Cutting chrysene into fragments: lower bounds in the extended Hubbard model

The molecule is C₁₈H₁₂, with the SMILES c1ccc2c(c1)ccc1c3ccccc3ccc21. Its 18 carbons, numbered in that order, have one π orbital each, and the 21 bonds are 1–2–3–4–5–6, 7–8–…–18, 1–6, 4–18, 5–7, 9–18 and 10–15. The Hamiltonian is H = −t Σ hᵢⱼ + U Σ nᵢ↑nᵢ↓ + V Σ (nᵢ − 1)(nⱼ − 1), where hᵢⱼ = Σσ (c†ᵢσ cⱼσ + h.c.) hops along a bond. Here t = 1, U = 4 and V = 1 on the bonds, so energies are in units of t.

We bound E₀, the lowest energy of this finite lattice model with 18 π electrons, using interacting pieces of at most six atoms.

Bounds are rounded outwards (lower ones down, upper ones up). Gaps and percentages come from the printed numbers.

From above, the best determinant found, which breaks spin symmetry with |n↑ − n↓| up to 0.64, gives −11.953 and a matrix-product state of bond dimension 200 gives E₀ ≤ −13.981, with a hopping energy of −22.2. For a lower bound, put xᵢ = nᵢ − 1 and qᵢ = xᵢ²/2. Since Σxᵢ = 0, the on-site terms equal 4Σqᵢ. If H is cut into pieces, E₀ is at least the sum of their lowest eigenvalues, each taken over all electron numbers N and spins S (Anderson's bound).

Start with the stars (an atom and its neighbours). Each term is shared equally among those of the 18 pieces that contain it. Like pieces share a row.

piece | how many | N, S | energy ≥
−(1/2)(h₁₂ + h₂₃) + (4/3)(q₁ + q₂ + q₃) + (1/2)(x₁x₂ + x₂x₃) | 4 | 3, 1/2 | −0.956
−(1/2)(h₁₆ + h₅₆) + (4/3)(q₁ + q₆) + q₅ + (1/2)(x₁x₆ + x₅x₆) | 8 | 3, 1/2 | −0.995
−(1/2)(h₃₄ + h₄₅ + h₄,₁₈) + (4/3)q₃ + q₄ + q₅ + q₁₈ + (1/2)(x₃x₄ + x₄x₅ + x₄x₁₈) | 4 | 4, 1 | −1.345
−(1/2)(h₄₅ + h₅₆ + h₅₇) + q₄ + q₅ + (4/3)(q₆ + q₇) + (1/2)(x₄x₅ + x₅x₆ + x₅x₇) | 2 | 4, 1 | −1.313

So E₀ ≥ −4×0.956 − 8×0.995 − 4×1.345 − 2×1.313 = −19.790. The pieces' ground states disagree: ⟨h₃₄⟩ is 1.02 in {3, 4, 5, 18} but 1.42 in {2, 3, 4} (the symmetry-averaged trial state has 1.00), and ⟨q₄⟩ is 0.105 in {4, 9, 17, 18} but 0.220 in {3, 4, 5, 18} (the trial state has 0.166). Moving a little of a term to the piece where it contributes the higher energy raises the sum.

The next table tunes the shares, then adds a free-electron piece that spans the whole graph (its minimum is −Σ|one-electron levels|), and then lets overlapping pieces trade terms Sᵢ·Sⱼ, xᵢxⱼ and longer hops that cancel in the sum.

pieces | how many | atoms in each | equal | tuned | free piece | trades | gap/hopping energy | seconds
bonds | 21 | 2 | −35.25 | −35.17 | −23.22 | −23.22 | 42% | 1.2
stars | 18 | 3–4 | −19.79 | −16.93 | −16.93 | −16.91 | 13% | 1.6
connected triples | 30 | 3 | −22.11 | −19.64 | −18.46 | −18.38 | 20% | 3.3
hexagons | 4 | 6 | −18.15 | −18.08 | −17.03 | −16.91 | 13% | 3.2
connected sets of four | 50 | 4 | −22.17 | −16.61 | −16.61 | −15.85 | 8.4% | 18
bonds with all their neighbours | 21 | 4–6 | −19.56 | −16.32 | −16.32 | −15.39 | 6.3% | 31

For the bonds with all their neighbours, the three steps remove 58%, 0% and 17% of the equal shares' gap. The connected sets of four end above the hexagons, although the latter have up to six atoms.

Here is a whole certificate on the bonds with all their neighbours, with the shares from the column “tuned” rounded. Three pieces are left with no terms. Copies are images under the twofold symmetry of H. A piece's slack is its mean in the symmetry-averaged trial state less its bound.

piece | copies | N, S | energy ≥ | slack
−0.45h₁₂ − 0.65h₂₃ − 0.15h₃₄ + 0.55q₁ + 2.6q₂ + 1.65q₃ − 0.15q₄ + 0.4x₁x₂ + 0.5x₂x₃ + 0.2x₃x₄ | 2 | 4, 0 | −1.048 | 0.124
−0.05(h₁₂ + h₁₆ + h₂₃) + 0.3q₁ + 0.15q₂ − 0.05q₃ + 0.1q₆ + 0.05x₁x₂ + 0.1x₁x₆ − 0.05x₂x₃ | 2 | 4, 0 | −0.143 | 0.023
−0.5h₁₂ − 0.85h₁₆ − 0.25h₅₆ + 2.95q₁ + 0.75q₂ − 0.25q₅ + 2.45q₆ + 0.55x₁x₂ + 0.6x₁x₆ + 0.2x₅x₆ | 2 | 4, 0 | −1.342 | 0.155
−0.1h₁₆ − 0.15(h₄₅ + h₅₇) − 0.35h₅₆ + 0.2q₁ + 1.15q₅ + 1.1q₆ + 0.15q₇ + 0.3x₁x₆ + 0.15x₄x₅ + 0.2x₅x₆ + 0.25x₅x₇ | 2 | 5, 1/2 | −0.561 | 0.089
−0.3h₂₃ − 0.75h₃₄ − 0.35(h₄₅ + h₄,₁₈) + 0.5q₂ + 2.3q₃ + 2.85q₄ + 0.05q₅ + 0.1q₁₈ + 0.55(x₂x₃ + x₃x₄) + 0.4(x₄x₅ + x₄x₁₈) | 2 | 4, 0 or 6, 0 | −1.327 | 0.212
−0.05h₄₅ + 0.15q₄ + 0.1q₅ + 0.05x₃x₄ | 2 | 2, 0 or 4, 0 | −0.059 | 0.043
−0.1(h₃₄ + h₄₅ + h₉,₁₈ + h₁₇,₁₈) − 0.25h₄,₁₈ + 0.1q₃ + q₄ + 0.05(q₉ + q₁₇) + 0.8q₁₈ + 0.2x₃x₄ + 0.1(x₄x₅ + x₉x₁₈) + 0.15(x₄x₁₈ + x₁₇x₁₈) | 2 | 6, 0 | −0.451 | 0.089
−0.35h₄₅ − 0.4h₅₆ − 0.85h₅₇ − 0.45h₇₈ + 2.95q₅ + 0.35q₆ + 3.05q₇ + 0.55q₈ + 0.35x₄x₅ + 0.6x₅x₆ + 0.75x₅x₇ + 0.5x₇x₈ | 2 | 4, 0 or 6, 0 | −1.565 | 0.238
−0.4(h₄,₁₈ + h₉,₁₈) − 0.55h₁₆,₁₇ − 0.9h₁₇,₁₈ + 0.15q₄ + 0.05q₉ + 0.8q₁₆ + 3.4q₁₇ + 3q₁₈ + 0.45x₄x₁₈ + 0.4x₉x₁₈ + 0.5x₁₆x₁₇ + 0.85x₁₇x₁₈ | 2 | 5, 1/2 | −1.734 | 0.267

So E₀ ≥ −2×1.048 − 2×0.143 − 2×1.342 − 2×0.561 − 2×1.327 − 2×0.059 − 2×0.451 − 2×1.565 − 2×1.734 = −16.460. The slacks of all copies add up to 2.480, which is this certificate's gap up to rounding, and 22% of that lies in the piece on {4, 9, 16, 17, 18} and its image. The best entry in the table of all the cuts gives −15.39 ≤ E₀ ≤ −13.981.